Nine neutrons in the 0j15/2 shell with a delta force: bounds on the ground state

Nine neutrons occupy one j = 15/2 orbit, a finite basis of 16 states. In MeV,
H = −2 n₀ − 0.49 n₂ − 0.27 n₄ − 0.18 n₆ − 0.13 n₈ − 0.09 n₁₀ − 0.06 n₁₂ − 0.04 n₁₄,
where n_J counts the pairs of angular momentum J = 0, 2, …, 14. The pair energies are those of an attractive contact force, scaled and rounded. Bound E, the lowest of the 468 levels with any total spin I.

Bounds are rounded outwards (lower ones down, upper ones up), and the certificate's collected terms down. Gaps and percentages come from the printed numbers.

⟨H⟩ depends only on the mean n_J ≥ 0, so minimizing it under any conditions that every state obeys bounds E from below. There are 9·8/2 = 36 pairs, so E ≥ 36·(−2) = −72. That minimum has n₀ = 36.

The square of the rank-k multipole operator (k = 1, …, 15) can't be negative. Recoupled into pairs, it is G_k = 9 + 2 Σ R_k(J) n_J ≥ 0, with R_k(J) = −16{15/2 15/2 J; 15/2 15/2 k} (a 6j symbol). The seven holes form pairs too. In a channel of w = 2J + 1 states, reordering the operators counts h_J = n_J + w(1 − 2·9/16) ≥ 0 of them, so n₀ ≥ 1/8, n₂ ≥ 5/8, n₄ ≥ 9/8, n₆ ≥ 13/8, n₈ ≥ 17/8, n₁₀ ≥ 21/8, n₁₂ ≥ 25/8 and n₁₄ ≥ 29/8. With v particles unpaired (the seniority), the quasi-spin Casimir gives n₀ = (9 − v)(9 − v)/32. The levels divide into 1 with v = 1, 27 with v = 3, 162 with v = 5 and 278 with v = 7, so n₀ ≤ 2.

Of these 24 inequalities the minimum violates 16. Each step imposes the violated one that raises the bound most. Only the closest runners-up are named, and bounds come from the unrounded minima.
1. G₁₅ ≈ 9 − 2 n₀ − 1.3725 n₂ − 0.5635 n₄ − 0.1342 n₆ − 0.0175 n₈ − 0.0011 n₁₀ − 3×10⁻⁵ n₁₂ − 2×10⁻⁷ n₁₄ is −63 there. Imposing G₁₅ ≥ 0 gives E ≥ −12.58, at n₀ ≈ 4.22 and n₈ ≈ 31.78. In its place, n₀ ≤ 2 would give −20.66, G₃ (which was −63) would give −31.50 and G₅ (which was −63) would give −31.57.
2. Imposing n₀ ≤ 2 gives E ≥ −10.23, at n₀ = 2, n₂ = 17/48 and n₆ ≈ 33.65. In its place, G₁₃ (which was −15) would give −10.87, G₁ (which was −27) would give −11.66 and G₅ (which was −16) would give −11.89.
3. G₁ = 9 − (510 n₀ + 486 n₂ + 430 n₄ + 342 n₆ + 222 n₈ + 70 n₁₀ − 114 n₁₂ − 330 n₁₄)/255 is −40.8 there. Imposing G₁ ≥ 0 gives E ≥ −8.55, at n₀ = 2, n₂ ≈ 2.07, n₆ ≈ 16.08 and n₁₄ ≈ 15.85. In its place, G₁₃ (which was −20) would give −9.21.
4. G₁₃ ≈ 9 − 2 n₀ + 0.4471 n₂ + 0.474 n₄ − 0.7567 n₆ − 0.5047 n₈ − 0.0927 n₁₀ − 0.0054 n₁₂ − 0.0001 n₁₄ is −6.24 there. Imposing G₁₃ ≥ 0 gives E ≥ −8.41, at n₀ = 2, n₂ ≈ 2.06, n₄ ≈ 3.39, n₈ ≈ 14.92 and n₁₄ ≈ 13.63. In its place, G₄ (which was −14) would give −8.48.
5. G₅ = 9 − (25194 n₀ + 9386 n₂ − 8758 n₄ − 7462 n₆ + 6738 n₈ + 4914 n₁₀ − 9438 n₁₂ + 11154 n₁₄)/12597 is −14.2 there. Imposing G₅ ≥ 0 gives E ≥ −8.38, at n₀ = 2, n₄ ≈ 6.60, n₆ ≈ 9.25, n₈ ≈ 2.23, n₁₂ ≈ 0.131 and n₁₄ ≈ 15.78. In its place, n₁₂ ≥ 25/8 would give −8.39.
6. G₄ = 9 + (529074 n₀ + 297882 n₂ − 57214 n₄ − 233478 n₆ − 82278 n₈ + 179010 n₁₀ + 85722 n₁₂ − 248430 n₁₄)/264537 is −12.1 there. Imposing G₄ ≥ 0 gives E ≥ −8.35, at n₀ = 2, n₂ ≈ 1.78, n₄ ≈ 3.21, n₆ ≈ 4.63, n₈ ≈ 7.49, n₁₂ ≈ 6.31 and n₁₄ ≈ 10.59. In its place, G₇ (which was −1.2) would give −8.36.
7. G₇ ≈ 9 − 2 n₀ + 0.0706 n₂ + 0.7365 n₄ − 0.6279 n₆ + 0.0953 n₈ + 0.3192 n₁₀ − 0.4519 n₁₂ − 0.3395 n₁₄ is −1.15 there. Imposing G₇ ≥ 0 gives E ≥ −8.33, at n₀ = 2, n₂ ≈ 1.506, n₄ ≈ 4.051, n₆ ≈ 3.835, n₈ ≈ 7.744, n₁₂ ≈ 6.184 and n₁₄ ≈ 10.681. In its place, n₁₀ ≥ 21/8 would give −8.35.
8. Imposing n₁₀ ≥ 21/8 gives E ≥ −8.33, at n₀ = 2, n₂ ≈ 1.377, n₄ ≈ 4.051, n₆ ≈ 5.548, n₈ ≈ 4.596, n₁₀ = 21/8, n₁₂ ≈ 4.526 and n₁₄ ≈ 11.277. In its place, G₃ (which was −0.032) would give −8.33.
9. G₃ = 9 − (881790 n₀ + 642694 n₂ + 194470 n₄ − 236642 n₆ − 400722 n₈ − 164970 n₁₀ + 294294 n₁₂ + 248430 n₁₄)/440895 is −0.032 there. Imposing G₃ ≥ 0 gives E ≥ −8.33, at n₀ = 2, n₂ ≈ 1.37, n₄ ≈ 4.05, n₆ ≈ 5.54, n₈ ≈ 4.62, n₁₀ = 21/8, n₁₂ ≈ 4.53 and n₁₄ ≈ 11.27.
Now all 24 hold, and G₁₅ and G₁₃ are no longer tight. For a certificate, subtract the conditions with rounded multipliers, collect terms, and give all 36 pairs the lowest coefficient:
H ≥ H − 1.321 (2 − n₀) − 0.1217 G₁ − 0.05678 G₅ − 0.002591 G₄ − 0.02744 G₇ − 0.001374 h₁₀ − 0.09511 G₃
≥ −5.3710 − 0.0822 n₀ − 0.0820 n₂ − 0.0820 n₄ − 0.0820 n₆ − 0.0820 n₈ − 0.0820 n₁₀ − 0.0820 n₁₂ − 0.0819 n₁₄
≥ −5.3710 − 36·0.0822 ≥ −8.34. The unrounded certificate, which isn't printed, proves the stronger −8.33.
Leaving out one group at a time, the linear program falls to −14.08 without the odd-rank G_k, to −9.02 without seniority, by just 0.007 (before rounding) without the even-rank G_k and by just 0.004 (before rounding) without the hole pairs.

Trial states in this sector bound E from above. The best vector in 468 determinants (20 ms), with n_J ≈ 2.00, 1.42, 2.58, 3.72, 4.86, 5.99, 7.13, 8.30, gives E ≤ −7.99. (The state of seniority 1 does as well, to two decimals.) The best vector's excess of 0.35 MeV over −8.34 comes from the certificate's terms (multiplier times value in the unrounded state), led by 0.1217·1.00 for G₁ (35%), 0.09511·1.00 for G₃ (27%), 0.05678·1.00 for G₅ (16%), 0.02744·1.00 for G₇ (8%) and 0.002591·7.82 for G₄ (6%). The other 8% is rounding and smaller terms.

For O of the form a†a†a† (T1) or a†a†a (T2), the three-body terms of O†O + OO† ≥ 0 cancel, which leaves 40 matrix conditions on the n_J, of size ≤ 8. Step 9 violates 26, above all T2 at rank 9/2. That one implies −17 n₀ + 33 n₂ + 35 n₄ − 3 n₆ − n₈ + 36 n₁₀ + 76 n₁₂ − 74 n₁₄ ≥ 0, where step 9 has −263, and this cut alone gives −8.32. With all 40, a minimum (uncertified) has n_J ≈ 2.00, 1.91, 2.68, 3.92, 4.82, 5.39, 6.67, 8.59.
conditions | E ≥ | gap | time
sum rules | −72.00 | 2000% | <1 ms
linear program | −8.33 | 11% | 3 ms
+ T1 | −8.31 | 10% | 20 ms
+ T2 | −8.23 | 7.5% | 70 ms
Gaps to the upper bound are shares of the 3.20 MeV of binding below −4.79, the mean energy of all states. So −8.23 ≤ E ≤ −7.99 MeV, with the lower bound from the T2 row, whose own certificate isn't printed.

At fixed I, Σ J(J + 1) n_J is fixed too, and each spin gets its own two lower bounds and upper bound. Here are eight of them.
I | levels | linear program | + T1, T2 | E ≤
7/2 | 17 | −7.14 | −6.93 | −6.47
9/2 | 21 | −7.12 | −6.92 | −6.51
11/2 | 24 | −7.10 | −6.90 | −6.67
13/2 | 25 | −7.08 | −6.88 | −6.80
15/2 | 29 | −8.20 | −8.11 | −7.99
17/2 | 28 | −7.02 | −6.82 | −6.63
19/2 | 29 | −6.98 | −6.78 | −6.63
21/2 | 29 | −6.94 | −6.74 | −6.40
The ground state lies at or below −7.99. Run on all 31 possible spins, listed or not, the linear program proves that it has I = 15/2, the least bound among the rest being −7.16 at I = 3/2. The least of all the spins' bounds, at I = 15/2, sharpens the result to E ≥ −8.11 MeV.